Raising a 2-RDM bound without knowing the answer: 7 electrons in 6 orbitals of the radical cation of azomethane with its C1–N2–N3–C4 dihedral at 150°

C₂H₆N₂⁺, the radical cation of azomethane (SMILES C/N=N/C, with its heavy atoms numbered from the left), turned about its N2–N3 bond so that the dihedral C1–N2–N3–C4 is 150° (from 180°). Bond lengths in Å: N2–N3 1.18. We keep 7 electrons in 6 localized ROHF/6-31G* orbitals of the doublet, and freeze the other 24. Filled in the mean field: 1 = σ(N2–N3), 2 = π(N2–N3), 3 = π′(N2–N3). Half filled: 4 = π*(N2–N3). Empty: 5 = π*′(N2–N3), 6 = σ*(N2–N3).

H = Σ h_pq E_pq + ½ Σ (pq|rs)(E_pq E_rs − δ_qr E_ps), where E_pq = a_p†a_q + b_p†b_q, and a and b annihilate up and down electrons. Our bounds are for this finite model, defined by these rounded integrals, with h_pq = h_qp, (pq|rs) = (qp|rs) = (rs|pq) and all others zero. Repulsion integrals under 4 were replaced by their mean field. All energies are in millihartree.
h11 = −5267, h22 = −4002, h33 = −4011, h44 = −3503, h55 = −3629, h66 = −3632, h13 = −22, h14 = 154, h25 = 3, h26 = −119, h34 = −40, h56 = −2
(11|11) = 890, (11|22) = 608, (11|33) = 624, (11|44) = 538, (11|55) = 602, (11|66) = 807, (22|22) = 550, (22|33) = 506, (22|44) = 512, (22|55) = 513, (22|66) = 598, (33|33) = 554, (33|44) = 472, (33|55) = 552, (33|66) = 609, (44|44) = 500, (44|55) = 492, (44|66) = 553, (55|55) = 577, (55|66) = 617, (66|66) = 801
(12|12) = 74, (13|13) = 79, (14|14) = 28, (15|15) = 30, (16|16) = 175, (23|23) = 27, (24|24) = 165, (25|25) = 25, (26|26) = 34, (34|34) = 17, (35|35) = 168, (36|36) = 35, (45|45) = 25, (46|46) = 42, (56|56) = 45
(11|13) = 11, (11|14) = −56, (11|26) = 37, (11|34) = 10, (22|26) = 27, (33|14) = −22, (33|25) = −8, (33|26) = 17, (33|34) = 4, (44|13) = 4, (44|26) = 10, (55|14) = −17, (55|25) = −5, (55|26) = 14, (55|34) = 6, (55|56) = −4, (66|13) = 8, (66|14) = −48, (66|26) = 23, (66|34) = 6
(12|16) = 34, (12|23) = −6, (12|24) = 47, (12|35) = 32, (12|45) = 4, (12|46) = 29, (13|14) = 6, (13|25) = 21, (13|26) = −4, (13|34) = 6, (13|56) = 54, (14|26) = 18, (14|56) = 8, (15|23) = 11, (15|36) = 31, (15|45) = 8, (15|46) = 6, (16|23) = −18, (16|24) = 114, (16|35) = 131, (16|36) = 5, (16|45) = 19, (16|46) = −39, (23|24) = −23, (23|35) = −24, (23|36) = 7, (23|45) = 17, (23|46) = 7, (24|35) = 130, (24|36) = 6, (24|45) = 20, (24|46) = −31, (25|34) = 18, (25|56) = 13, (35|45) = 20, (35|46) = −37, (45|46) = −5

We want a good lower bound on the energy E of the lowest doublet, and will compare with a trial state only at the end. The variational 2-RDM (two-electron reduced density matrix) lower bound, or bootstrap, is a semidefinite program. Its unknowns are the one- and two-body moments (expectation values), and it minimizes ⟨H⟩ under conditions that the true state meets. The moments that it finds, the minimizer, need not be those of any state. They can be taken real, and averaged over spin rotations and the changes of orbitals' signs that leave H unchanged. For an open shell, averaging over rotations makes the program smaller but the bound weaker. We start with the sum rules ⟨N⟩ = 7, ⟨E_pq N⟩ = 7⟨E_pq⟩ and ⟨S²⟩ = ¾, and with ⟨O†O⟩ ≥ 0 for every O that removes two electrons (the P condition), adds two (Q) or moves one (G). At each step we try further conditions, going on to larger ones, up to a limit, if none gains much. We shortlist them by their results, and from that list keep the cheapest that gains at least nine tenths as much as the best.

For orbital 1, say, α1 = a1†a1, β1 = b1†b1, α1′ = 1 − α1, n1 = E11, m1 = 2 − n1, q1 = n1 − 1, S1 is its spin, and z1 and s1 project on zero and single occupation. Numbers are computed in floating point unless they are called proved. Proved bounds are rounded outwards. Unproved energies and gains can be off by 1 in their last digit, as we round them so that they add up. Working uses the printed numbers, an expectation value given without working uses the unrounded moments, and a 0 may be a small number rounded.

Step 1. P, Q and G give −18740.196. We show a few of the moments, rounded, in units of 10⁻⁴.
moment | meaning | minimizer
n5 | electrons in π*′(N2–N3) | 860
m3 | holes in π′(N2–N3) | 797
m2 | holes in π(N2–N3) | 313
m3n5 | holes in π′(N2–N3) times electrons in π*′(N2–N3) | 1270
m2n5 | holes in π(N2–N3) times electrons in π*′(N2–N3) | 363
m2m3 | holes in π(N2–N3) times holes in π′(N2–N3) | 306
S3·S5 | spin correlation of π′(N2–N3) and π*′(N2–N3) | −185
S3·S4 | spin correlation of π′(N2–N3) and π*(N2–N3) | 122
S2·S3 | spin correlation of π(N2–N3) and π′(N2–N3) | −112
E53² | a pair from π′(N2–N3) to π*′(N2–N3) | −2862
E42E53 | electrons from π(N2–N3) to π*(N2–N3) and from π′(N2–N3) to π*′(N2–N3) | −2219
E61E53 | electrons from σ(N2–N3) to σ*(N2–N3) and from π′(N2–N3) to π*′(N2–N3) | −1424

Erdahl's T1 condition is ⟨O†O + OO†⟩ ≥ 0 for any sum O of products of three annihilators. The three-body terms cancel. T2 is like T1, but for products of a creator followed by two annihilators. The negative eigenvalues of the whole T1 matrix, over spin orbitals, add up to −1034 in those units, with most weight on products of the orbitals 345 (12%), 236 (8%), 136 (7%) and 355 (6%). Those of T2 add up to −4307, led by 5†26 (4%), 6†56 (4%), 4†35 (3%) and 6†36 (3%).

To find the numbered tests, we scan thousands of simple inequalities at the minimizer, and pick a few that it breaks, favouring short ones with a large estimated gain.

(1) The spin of σ*(N2–N3) can't pair fully with σ(N2–N3) and π*′(N2–N3) at once. They have spin j ≤ 1, and its product with a spin ½ is at least −(j + 1)/2. So S6·(S1 + S5) ≥ −s6.
⟨s6 + S1·S6 + S5·S6⟩ = 67 + (−45) + (−63) = −41, which is impossible.

(2) The spin of π*(N2–N3) can couple to π′(N2–N3) only while that holds one electron, and S3·S4 is −¾ in a singlet and ¼ in a triplet. So S3·S4 ≤ ¼ s3.
⟨¼ s3 − S3·S4⟩ = ¼(351) − 122 ≈ −34, which is impossible.

Braces limit O to some orbitals. Three sets in braces give the orbitals for each of O's three factors. We can ask that a few orbitals have a positive reduced density matrix, with only the electron numbers and spins that the other orbitals can complete. Its higher moments are new unknowns, shared with any other condition on those orbitals.
A condition's cost is its number of Lagrange multipliers: one for an equation or inequality, and r(r + 1)/2 for each spin block with r rows, which makes 2034 for P, Q and G. Its least eigenvalue is that of its matrix at the current minimizer, in the moments' units, with a row for each distinct product of operators. Its gain is the rise in the bound when we add it and solve again. A density matrix has a row for each allowed state. Higher moments are chosen to make the least eigenvalue as large as possible, even where kept conditions share them.
To search for good orbitals for a type of condition, we estimate the gains of many choices, solve with up to three of the most promising, and list the best. Other candidates may just take the orbitals of a numbered test. In all we solve with 16 conditions, and list 8.
condition | cost | least eigenvalue | gain
(2) alone | 1 | – | 0.059
(1) alone | 1 | – | 0.531
density matrix of {3,4} | 15 | −19 | 0.072
T1 on {3,4,5} | 37 | −52 | 0.204
T2 on {5,6} | 39 | −9.0 | 0.076
T2 on {5,6}†{6}{1,3} | 46 | −14 | 0.419
(1) for every choice of orbitals | 60 | – | 0.531
density matrix of {1,5,6} | 104 | −1.4 | 0.627
We keep the density matrix of {1,5,6}, and the bound rises to −18739.569.

Step 2. From here on we mostly pick moments that have changed a lot, or that a test below depends on.
moment | meaning | last minimizer | minimizer
S1·S5 | spin correlation of σ(N2–N3) and π*′(N2–N3) | 32 | 17
S3·S4 | spin correlation of π′(N2–N3) and π*(N2–N3) | 122 | 137
S5·S6 | spin correlation of π*′(N2–N3) and σ*(N2–N3) | −63 | −38
E54² | a pair from π*(N2–N3) to π*′(N2–N3) | −144 | −211
E61E42 | electrons from σ(N2–N3) to σ*(N2–N3) and from π(N2–N3) to π*(N2–N3) | −714 | −741

The negative eigenvalues of T1 add up to −1005, led by 345 (15%), 355 (8%), 344 (8%) and 445 (7%). Those of T2 add up to −3850, led by 5†35 (5%), 4†35 (5%), 3†34 (4%) and 4†45 (3%).

(3) An orbital that is empty or doubly occupied acts as a spin ½ (Anderson's pseudospin), which adding a pair flips. W = ¼[(n4 − 1)(n5 − 1) − (E45² + E54²)] is a product of the pseudospins of π*(N2–N3) and π*′(N2–N3). It is ¼ or −¾ if neither is singly occupied, and otherwise 0. So W ≤ ¼(1 − s4).
⟨¼(1 − s4) − W⟩ = ⟨¼ + ¼ q4 − ¼ s4 − ¼ q4n5 + ½ E54²⟩ = 2500 + ¼(219) − ¼(9768) − ¼(213) + ½(−211) = −46, which is impossible.

(4) This tests the spins and occupations of π′(N2–N3), π*(N2–N3) and π*′(N2–N3) with the T1 operators u = a3b4a5, v = b3a4a5 and w = a3a4b5, writing (u,v) for ⟨u†v + vu†⟩.
(u,u) = ⟨α3β4α5 + α3′β4′α5′⟩ = ⟨α3′ − α3′β4 − α3′α5 + β4α5⟩ = 394 − 297 − 380 + 282 = −1, which is already impossible
(v,v) = ⟨β3α4α5 + β3′α4′α5′⟩ = ⟨β3′ − β3′α4 − β3′α5 + α4α5⟩ = 394 − 297 − 264 + 245 = 78
(w,w) = ⟨α3α4β5 + α3′α4′β5′⟩ = ⟨α3′ − α3′α4 − α3′β5 + α4β5⟩ = 394 − 205 − 264 + 282 = 207
(u,v) = ⟨−a3†b4†b3a4⟩ = 91
(u,w) = ⟨−a4†b5†b4a5⟩ = −37
(v,w) = ⟨−a3†b5†b3a5⟩ = −116
For O = 4u − 3v − w, (O,O) = 16(−1) + 9(78) + 207 − 24(91) − 8(−37) + 6(−116) = −1691, which is impossible.

(5) While π*(N2–N3) holds one electron, the other orbitals have spin 0 or 1, to make ½ in all. Then S4·S = ½(S² + S4² − (S − S4)²) is ¾ or −¼. So S4·S ≤ ¾ s4.
⟨S4·S⟩ = ⟨¾ s4 + S1·S4 + S2·S4 + S3·S4 + S4·S5 + S4·S6⟩ = ¾(9768) + (−11) + (−31) + 137 + (−56) + (−17) = 7348
⟨¾ s4 − S4·S⟩ = ¾(9768) − 7348 = −22, which is impossible.

T2′ extends T2 by letting each of its two squares add its own single annihilators, on any of the same orbitals, to O.
We solve with 16 conditions, and list 10.
condition | cost | least eigenvalue | gain
(5) alone | 1 | – | 0.058
(1) alone | 1 | – | 0.000
(5) for every choice of orbitals | 6 | – | 0.058
density matrix of {4,5} | 15 | −23 | 0.122
T2 on {3,4} | 39 | −22 | 0.024
density matrix of {3,4,5} | 104 | −8.7 | 0.714
(4) for every choice of orbitals | 120 | – | 0.288
T1 on {2,3,4,5} | 220 | −82 | 0.796
T2 on {3,4,5}†{5}{1,2,3,4} | 378 | −83 | 0.603
T2′ on {2,3,4}†{3,4}{3,5} | 480 | −83 | 0.843
The last addition has cut the gain of (1) from 0.531 to 0.000. We keep T1 on {2,3,4,5}, and the bound rises to −18738.773.

Step 3.
moment | meaning | last minimizer | minimizer
z2 | π(N2–N3) empty | 32 | 24
m2q4 | holes in π(N2–N3) times excess electrons in π*(N2–N3) | 253 | 271
S3·S4 | spin correlation of π′(N2–N3) and π*(N2–N3) | 137 | 45
S4·S5 | spin correlation of π*(N2–N3) and π*′(N2–N3) | −56 | −20
E53E64 | electrons from π′(N2–N3) to π*′(N2–N3) and from π*(N2–N3) to σ*(N2–N3) | 367 | 426

The negative eigenvalues of T1 add up to −511, led by 256 (13%), 156 (11%), 136 (9%) and 236 (9%). Those of T2 add up to −2811, led by 2†15 (3%), 2†16 (3%), 2†13 (3%) and 6†56 (3%).

(6) X = m2 − q4, or 3 less the electrons in π(N2–N3) and π*(N2–N3), takes integer values, so X² ≥ X.
⟨X⟩ = ⟨m2 − q4⟩ = 309 − 227 = 82
⟨X²⟩ = ⟨1 + m2 + 2 z2 − s4 − 2 m2q4⟩ = 10000 + 309 + 2(24) − 9756 − 2(271) = 59
⟨½X(X − 1)⟩ = ½(59) − ½(82) = −11.5, which is impossible.

(7) This tests the amplitude for moving two electrons from π′(N2–N3) and π*(N2–N3) to π(N2–N3) and π*′(N2–N3) with the T1 operators u = a1a3a6, v = a2a5a6 and w = a3a4a6.
(u,u) = ⟨α1α3α6 + α1′α3′α6′⟩ = ⟨α6 + α1′α3′ − α1′α6 − α3′α6⟩ = 95 + 8 − 76 − 25 = 2
(v,v) = ⟨α2α5α6 + α2′α5′α6′⟩ = ⟨α2′ − α2′α5 − α2′α6 + α5α6⟩ = 155 − 68 − 27 + 20 = 80
(w,w) = ⟨α3α4α6 + α3′α4′α6′⟩ = ⟨α3′ − α3′α4 − α3′α6 + α4α6⟩ = 385 − 234 − 25 + 56 = 182
(u,v) = ⟨a2†a5†a3a1⟩ = 0
(u,w) = ⟨a4†a1α3′ − a4†a1α6⟩ = −3 − 20 = −23
(v,w) = ⟨a2†a5†a4a3⟩ = −113
For O = 6u + 4v + 3w, (O,O) = 36(2) + 16(80) + 9(182) + 48(0) + 36(−23) + 24(−113) = −550, which is impossible.

We solve with 15 conditions, and list 8.
condition | cost | least eigenvalue | gain
density matrix of {2,4} | 15 | −1.4 | 0.017
(6) for every choice of orbitals | 15 | – | 0.017
T1 on {6}{3,5}{1,2,4} | 99 | −15 | 0.351
T2′ on {2,3,4}†{3,4}{3,5} | 480 | −26 | 0.290
T2 on {1,4,6}†{3,5}{1,2,6} | 837 | −13 | 0.474
density matrix of {1,2,4,6} | 846 | −0.73 | 1.087
T1 on {1,2,3,5,6} | 875 | −19 | 0.560
T2′ on {2,3,4,5}†{3,5}{2,3,5} | 898 | −34 | 0.418
We keep the density matrix of {1,2,4,6}, and the bound rises to −18737.686.

Step 4.
moment | meaning | last minimizer | minimizer
m1m2 | holes in σ(N2–N3) times holes in π(N2–N3) | 115 | 46
m2n6 | holes in π(N2–N3) times electrons in σ*(N2–N3) | 129 | 80
S4·S6 | spin correlation of π*(N2–N3) and σ*(N2–N3) | −22 | −10
E63² | a pair from π′(N2–N3) to σ*(N2–N3) | −413 | −530
E61E53 | electrons from σ(N2–N3) to σ*(N2–N3) and from π′(N2–N3) to π*′(N2–N3) | −1425 | −1448

The negative eigenvalues of T1 add up to −325, led by 136 (10%), 256 (10%), 355 (9%) and 345 (8%). Those of T2 add up to −1882, led by 5†16 (4%), 1†15 (4%), 3†16 (3%) and 6†56 (3%).

Three-positivity is ⟨O†O⟩ ≥ 0 for every O with terms of degree one and three, with the three-body moments as new unknowns.
We solve with 14 conditions, and list 5.
condition | cost | least eigenvalue | gain
T1 on {2,3,5,6} | 220 | −2.9 | 0.020
T2′ on {1,3,4}†{1}{5,6} | 274 | −4.3 | 0.068
T2 on {1,3,6} | 423 | −3.9 | 0.041
density matrix of {1,3,5,6} | 846 | −0.27 | 1.063
three-positivity on {1,3,6} | 1094 | −1.9 | 0.060
We keep the density matrix of {1,3,5,6}, and the bound rises to −18736.623.

Step 5.
moment | meaning | last minimizer | minimizer
S1·S3 | spin correlation of σ(N2–N3) and π′(N2–N3) | −39 | −34
S2·S4 | spin correlation of π(N2–N3) and π*(N2–N3) | −21 | −16
S5·S6 | spin correlation of π*′(N2–N3) and σ*(N2–N3) | −40 | −35
E53² | a pair from π′(N2–N3) to π*′(N2–N3) | −2846 | −2915
E61E42 | electrons from σ(N2–N3) to σ*(N2–N3) and from π(N2–N3) to π*(N2–N3) | −750 | −786

The negative eigenvalues of T1 add up to −200, led by 256 (13%), 355 (10%), 345 (8%) and 136 (7%). Those of T2 add up to −1297, led by 2†35 (5%), 3†35 (5%), 4†35 (4%) and 5†16 (4%).

We solve with 13 conditions, and list 6.
condition | cost | least eigenvalue | gain
T2′ on {1,3,4}†{1}{5,6} | 274 | 5.1 | 0.000
density matrix of {2,3,4,5} | 846 | −0.95 | 0.921
T1 on {2,3,4,5,6} | 875 | −11 | 0.360
three-positivity on {3,4,5} | 1094 | −2.8 | 0.019
T2 on {2,3,4,5}†{3,5}{2,3,4,5} | 1386 | −16 | 0.339
T2′ on {2,3,4,5}†{3,5}{2,3,4} | 1588 | −28 | 0.466
We keep the density matrix of {2,3,4,5}, and the bound rises to −18735.702.

Step 6.
moment | meaning | last minimizer | minimizer
S2·S3 | spin correlation of π(N2–N3) and π′(N2–N3) | −89 | −73
S3·S4 | spin correlation of π′(N2–N3) and π*(N2–N3) | 32 | 4
S4·S5 | spin correlation of π*(N2–N3) and π*′(N2–N3) | −13 | 0
E53² | a pair from π′(N2–N3) to π*′(N2–N3) | −2915 | −2935
E53E54 | electrons from π′(N2–N3) to π*′(N2–N3) and from π*(N2–N3) to π*′(N2–N3) | −226 | −247

The negative eigenvalues of T1 add up to −173, led by 136 (10%), 256 (9%), 345 (8%) and 156 (7%). Those of T2 add up to −804, led by 5†16 (5%), 5†35 (4%), 3†35 (4%) and 1†15 (3%).

Doublet or quartet limits O to that spin.
We solve with 14 conditions, and list 7.
condition | cost | least eigenvalue | gain
T2 on {1,2,3} | 423 | 27 | 0.000
density matrix of {2,3,5,6} | 846 | −0.21 | 0.391
T2 on {1,2,3,4,5}†{3,6}{1,3,5} | 1865 | −4.1 | 0.012
all of T1 | 2695 | −15 | 0.606
quartet T2 on {2,3,4,5,6}†{1,3,4,5,6}{2,3,4,5,6} | 2850 | −9.3 | 0.378
T2′ on {2,3,5,6} | 2928 | −2.1 | 0.010
T2 on {1,2,3,5}†{4,5,6}{1,2,3,4} | 5268 | −7.0 | 0.179
We keep all of T1, and the bound rises to −18735.096.

We stop here, at our limit of six steps.

How much is still missing? The bound has risen by 5.100, while the sum of T2's negative eigenvalues, in units of 10⁻⁴, has gone from −4307 to −247. But that sum can't see what T2 itself misses, so a small one doesn't mean a small gap. To know, we need an upper bound.
A configuration lists the number of electrons in each orbital. The upper bound comes from a trial state, here the lowest doublet eigenvector, at −18731.803. Its main configurations, with their weights rounded down, are 222100 94.4%, 220120 1.9%, 211210 1.9%, 121111 0.59%, 112201 0.26%, 022102 0.21%. So the gap was 8.393 and is now 3.293, with 61% of it closed.

These six additions cost 5557. Leaving out each addition in turn would lose 0.000, 0.000, 0.296, 0.641, 0.310 and 0.606. So T1 on {2,3,4,5}, for one, could now be dropped. For comparison, P, Q and G would leave 4.686 with all of T1 at a cost of 2695, or 0.943 with all of T2′ at a cost of 30201.

For the member of the multiplet with Sz = S, which S₊ annihilates, instead of the average over rotations, P, Q and G alone would cost 5772 and leave an energy gap of 4.311.

For the conditions that we kept, the Lagrange multipliers write H as a constant plus terms with nonnegative expectation values (a sum-of-squares certificate, too long to print). Rounding them and the trial state, checking in exact arithmetic and rounding the result outwards proves −18735.097 ≤ E ≤ −18731.802.
Evaluating the certificate in the trial state shows where the remaining gap is, rounded so as to add up: 0.004 in P, 0.158 in Q, 2.009 in G, 0.004 in the density matrix of {1,5,6}, 0.142 in the density matrix of {1,2,4,6}, 0.239 in the density matrix of {1,3,5,6}, 0.192 in the density matrix of {2,3,4,5} and 0.545 in all of T1. The other condition has under 0.001.